Lower bounds from smaller clusters, for charges (+3, −1, −1, −1) of masses (5, 2, 1.5, 1)

Four point charges move in continuous three-dimensional space, with H = Σ pᵢ²/2mᵢ + Σᵢ<ⱼ qᵢqⱼ/rᵢⱼ and ħ = 1. Particles 1 to 4 have charges +3, −1, −1, −1 and masses 5, 2, 1.5, 1. E is the bottom of the spectrum, at zero total momentum. Labels such as 12 name groups of particles. Bound E by splitting H.

Bounds are rounded outwards (lower ones down, upper ones up), with each ν in the sums over pairs rounded down. Gaps, and percentages of them, come from the printed numbers.

If H is split into pieces, E is at least the sum of their ground energies. An attraction −g/r with kinetic energy νk²/2, where the momentum k is conjugate to the separation, has the ground energy −g²/(2ν). An isolated pair has ν = 1/mᵢ + 1/mⱼ:
attracting pairs | g | ν | energy alone
12 | 3 | 0.7 | −45/7
13 | 3 | 13/15 | −5.192
14 | 3 | 1.2 | −3.75

Drop the repulsions (23, 24, 34) and divide each particle's kinetic energy equally among its attractions. Rounded down, the pairs get ν₁₂ = 17/30; ν₁₃ = 11/15; ν₁₄ = 16/15, so E ≥ −½[9/(17/30) + 9/(11/15) + 9/(16/15)] ≥ −18.297. Better, particle 1 gives 0.92 to 12 and 0.08 to 13. Then ν₁₂ = 0.684; ν₁₃ = 0.6826; ν₁₄ = 1, and E ≥ −½[9/0.684 + 9/0.6826 + 9/1] ≥ −17.672.

At zero total momentum p₁ can be eliminated, and any combination Σcₙpₙ with cⱼ − cᵢ = 1 (and c₁ = 0) is conjugate to the separation of i and j. A semidefinite program picks
k₁₂ = p₂ + 0.16p₃ + 0.17p₄, ν₁₂ = 0.683
k₁₃ = 0.1p₂ + p₃ + 0.12p₄, ν₁₃ = 0.84
k₁₄ = 0.06p₂ + 0.07p₃ + p₄, ν₁₄ = 1.16
To three decimals, Σνk² is 0.696p₂² + 0.863p₃² + 1.192p₄² + 0.396p₂·p₃ + 0.392p₂·p₄ + 0.401p₃·p₄, and twice the kinetic energy is 0.7p₂² + 0.867p₃² + 1.2p₄² + 0.4p₂·p₃ + 0.4p₂·p₄ + 0.4p₃·p₄. Unrounded, the latter minus the former is positive semidefinite. So E ≥ −½[9/0.683 + 9/0.84 + 9/1.16] ≥ −15.826.

A triple can also keep part of a repulsion. Each takes a positive part of the kinetic form, which fixes its three ν (rounded here, with their shares of the isolated values; the rest of each is spent in triples that lack that pair). Its energy is at least inf (hφ)/φ for its Hamiltonian h and any φ > 0 (Barta). Here log φ is a polynomial of 255 terms in compactified distances, and Bernstein expansions verify the infimum. With optimized shares:
123: potential −1.89/r₁₂ − 1.8/r₁₃ + 1/r₂₃, with ν₁₂ = 0.4368 (62%), ν₁₃ = 0.4901 (57%), ν₂₃ = 0.6006 (51%). Its pair 12 alone would have −4.089, and the triple is above −5.2610.
124: potential −1.11/r₁₂ − 1.47/r₁₄ + 1/r₂₄, with ν₁₂ = 0.2623 (37%), ν₁₄ = 0.5518 (46%), ν₂₄ = 0.5345 (36%). Its pair 12 alone would have −2.349, and the triple is above −2.6960.
134: potential −1.2/r₁₃ − 1.53/r₁₄ + 1/r₃₄, with ν₁₃ = 0.3750 (43%), ν₁₄ = 0.6432 (54%), ν₃₄ = 0.7110 (43%). Its pair 13 alone would have −1.920, and the triple is above −2.3428.
So E ≥ −5.2610 − 2.6960 − 2.3428 ≥ −10.300.

From above, 200 correlated Gaussians give E ≤ −10.180, in ball arithmetic. Relative to that energy:
pieces | E ≥ | gap | seconds
pairs, equal shares | −18.297 | 80% | –
pairs, tuned shares | −17.672 | 74% | –
pairs, mixed momenta | −15.826 | 55% | 0.03
triples | −10.300 | 1.2% | 47
Thus −10.300 ≤ E ≤ −10.180, from the row for triples. Triples close 98% of the gap that pairs leave.

The rest is uncertified. The triples' own trial energies add up to −10.271, so up to about 24% of their gap comes from bounding them, and the rest from the splitting. With the repulsions dropped, the best triples would give about −15.7. In the Gaussian state the repulsion is 1.97 (23), 1.24 (24) and 1.11 (34), or 77% of the pairs' gap of 5.646. Each triple's mean in that state exceeds its bound. The last column is the loss, relative to |E|, of the best splitting without that triple and its copies.
triple | mean | excess, over all copies | loss without it
123 | −5.2208 | 0.0402 | 22%
124 | −2.6546 | 0.0414 | 15%
134 | −2.3053 | 0.0375 | 13%

The relaxations' optimal ⟨1/r⟩, beside the Gaussian state's:
pairs | coupling | pairs' optimum | triples' optimum | Gaussians
12 | −3 | 4.39 | 3.9 | 3.90
13 | −3 | 3.57 | 2.8 | 2.82
14 | −3 | 2.59 | 1.5 | 1.50
23 | +1 | dropped | 1.9 | 1.97
24 | +1 | dropped | 1.2 | 1.24
34 | +1 | dropped | 1.1 | 1.11